Partition function of an Ising spin glass on a 2×3×3 cubic block

Spins σ = ±1 on sites a to r have H = −ΣJσσ′ over 33 bonds.
J = 1: ac, ag, bd, bh, cd, dj, gh, gm, hj, hn, kl, kq, mn, mo, np, pr
J = −1: ab, ce, ci, df, ef, ek, fl, gi, ij, ik, io, jl, jp, lr, op, oq, qr
Bound ln Z at kT = 1.

Bounds are rounded outwards (lower ones down, upper ones up), and the gaps between them come from the printed numbers.

As a trial state, keep only the tree ag, bd, ce, ci, df, dj, ek, gi, gm, hj, hn, ij, io, kl, lr, op, qr. Correlations multiply along it, with t = tanh(1) = 0.7616, so the other bonds' J⟨σσ⟩ are: ab via gijd, −t⁵; ac via gi, t³; bh via dj, t³; cd via ij, t³; ef via cijd, −t⁵; fl via djicek, t⁷; gh via ij, t³; ik via ce, t³; jl via icek, −t⁵; jp via io, t³; kq via lr, t³; mn via gijh, t⁵; mo via gi, t³; np via hjio, −t⁵; oq via iceklr, −t⁷; pr via oicekl, t⁷. Gibbs–Bogoliubov adds (8t³ − 3t⁵ + t⁷)/T to 18 ln 2 + 17 ln cosh(1), so ln Z ≥ 22.764. Retuning the tree's correlations gives 24.520, with gi moving most, to −0.999.

If a random tree contains each bond with probability ρ, then H is the mean of tree models with couplings J/ρ, and convexity bounds ln Z from above. With the two trees
ac, bh, ci, df, dj, ef, gi, gm, hj, jl, jp, kq, lr, mn, mo, op, oq
ab, ag, bd, cd, ce, ek, fl, gh, hn, ij, ik, io, kl, mo, np, pr, qr
equally likely, ln Z ≤ 18 ln 2 + 16 ln cosh(2) + ln cosh(1) ≤ 34.111. Over all 49,766,400 spanning trees, ρ is the effective resistance: 2/5 on ij; 331/720 on ci, dj, gi, hj, ik, io, jl, jp; 17/36 on cd, gh, kl, op; about 0.55 on ac, ag, bd, bh, ce, df, ek, fl, gm, hn, kq, lr, mo, np, oq, pr; 407/720 on ab, ef, mn, qr. The unrounded values give 34.061.

Any n sites can hold Σρ ≤ n − 1, and within that limit the best ρ evens out |J|/ρ. The densest part is the whole graph, with Σ|J| = 33 for 17 tree bonds. So ln Z ≤ 18 ln 2 + 17 ln cosh(33/17) ≤ 34.040, whatever the signs.

Splitting Z by the relative signs of some spins merges them into one, which feels the sum of their fields. Each line bounds one branch's ln Z with its own best ρ, after any constant ΣJσσ′/T among the merged spins.
f = j: field −e + h − i − 2l − p; 17 ln 2 + ln cosh(2) + 15 ln cosh(29/15) ≤ 32.022
f = −j: field −2d − e − h + i + p; 17 ln 2 + ln cosh(2) + 15 ln cosh(29/15) ≤ 32.022
f = j = k: field −2e + h − 2i − l − p + q; 16 ln 2 + 3 ln cosh(2) + 12 ln cosh(23/12) ≤ 30.0045
f = j = −k: field h − 3l − p − q; 16 ln 2 + ln cosh(3) + 9 ln cosh(16/9) + 4 ln cosh(7/4) + ln cosh(1) ≤ 28.1951
f = −j = k: field −2d − 2e − h + l + p + q; 16 ln 2 + 3 ln cosh(2) + 12 ln cosh(23/12) ≤ 30.0045
f = −j = −k: field −2d − h + 2i − l + p − q; 16 ln 2 + 14 ln cosh(2) + ln cosh(1) ≤ 30.0742
f = j = k = n: field −2e + 2h − 2i − l + m + q; 15 ln 2 + 11 ln cosh(2) + 3 ln cosh(5/3) ≤ 27.998
f = j = k = −n: field −2e − 2i − l − m − 2p + q; 15 ln 2 + 11 ln cosh(2) + 3 ln cosh(5/3) ≤ 27.998
f = j = −k = n: field 2h − 3l + m − q; 15 ln 2 + ln cosh(3) + ln cosh(2) + 11 ln cosh(19/11) + ln cosh(1) ≤ 26.183
f = j = −k = −n: field −3l − m − 2p − q; 15 ln 2 + ln cosh(3) + 5 ln cosh(2) + 7 ln cosh(11/7) + ln cosh(1) ≤ 26.210
f = −j = k = n: field −2d − 2e + l + m + 2p + q; 15 ln 2 + 4 ln cosh(2) + 10 ln cosh(19/10) ≤ 27.987
f = −j = k = −n: field −2d − 2e − 2h + l − m + q; 15 ln 2 + 11 ln cosh(2) + 3 ln cosh(5/3) ≤ 27.998
f = −j = −k = n: field −2d + 2i − l + m + 2p − q; 15 ln 2 + 13 ln cosh(2) + ln cosh(1) ≤ 28.057
f = −j = −k = −n: field −2d − 2h + 2i − l − m − q; 15 ln 2 + 7 ln cosh(15/7) + 3 ln cosh(2) + 3 ln cosh(5/3) + ln cosh(1) ≤ 28.076
The table sums Z over these branches and those of further splits, giving each its own retuned tree for the lower bound. The spins are picked greedily for the upper bound, in an untimed search. Gaps are relative to ln Z − 18 ln 2, which by enumeration is 12.763.
spins merged | ln Z ≥ | ln Z ≤ | gap | time
fj | 24.692 | 32.716 | 63% | 0.2 s
fjk | 24.931 | 31.179 | 49% | 0.3 s
fjkn | 25.007 | 29.864 | 38% | 0.6 s
fjkno | 25.042 | 28.562 | 28% | 0.9 s
fjknor | 25.145 | 27.584 | 19% | 2 s
fjknorc | 25.179 | 27.064 | 15% | 3 s
fjknorcb | 25.233 | 25.577 | 2.7% | 4 s

Of 20 rings of 4 bonds, 11 are frustrated. Enumeration gives the levels −23 (×2), −21 (×26), −19 (×126), −17 (×406), … and ln Z = 25.240. Bethe's choice ρ = 1 gives 26.791, which the bounds already show to be too high. At other temperatures, without branching, ln Z is bounded as follows.
T | tree ≥ | exact | reweighted ≤
4 | 13.03 | 13.49 | 14.41
2 | 15.25 | 16.33 | 19.48
1/2 | 46.81 | 46.92 | 66.71
1/4 | 92.69 | 92.70 | 132.70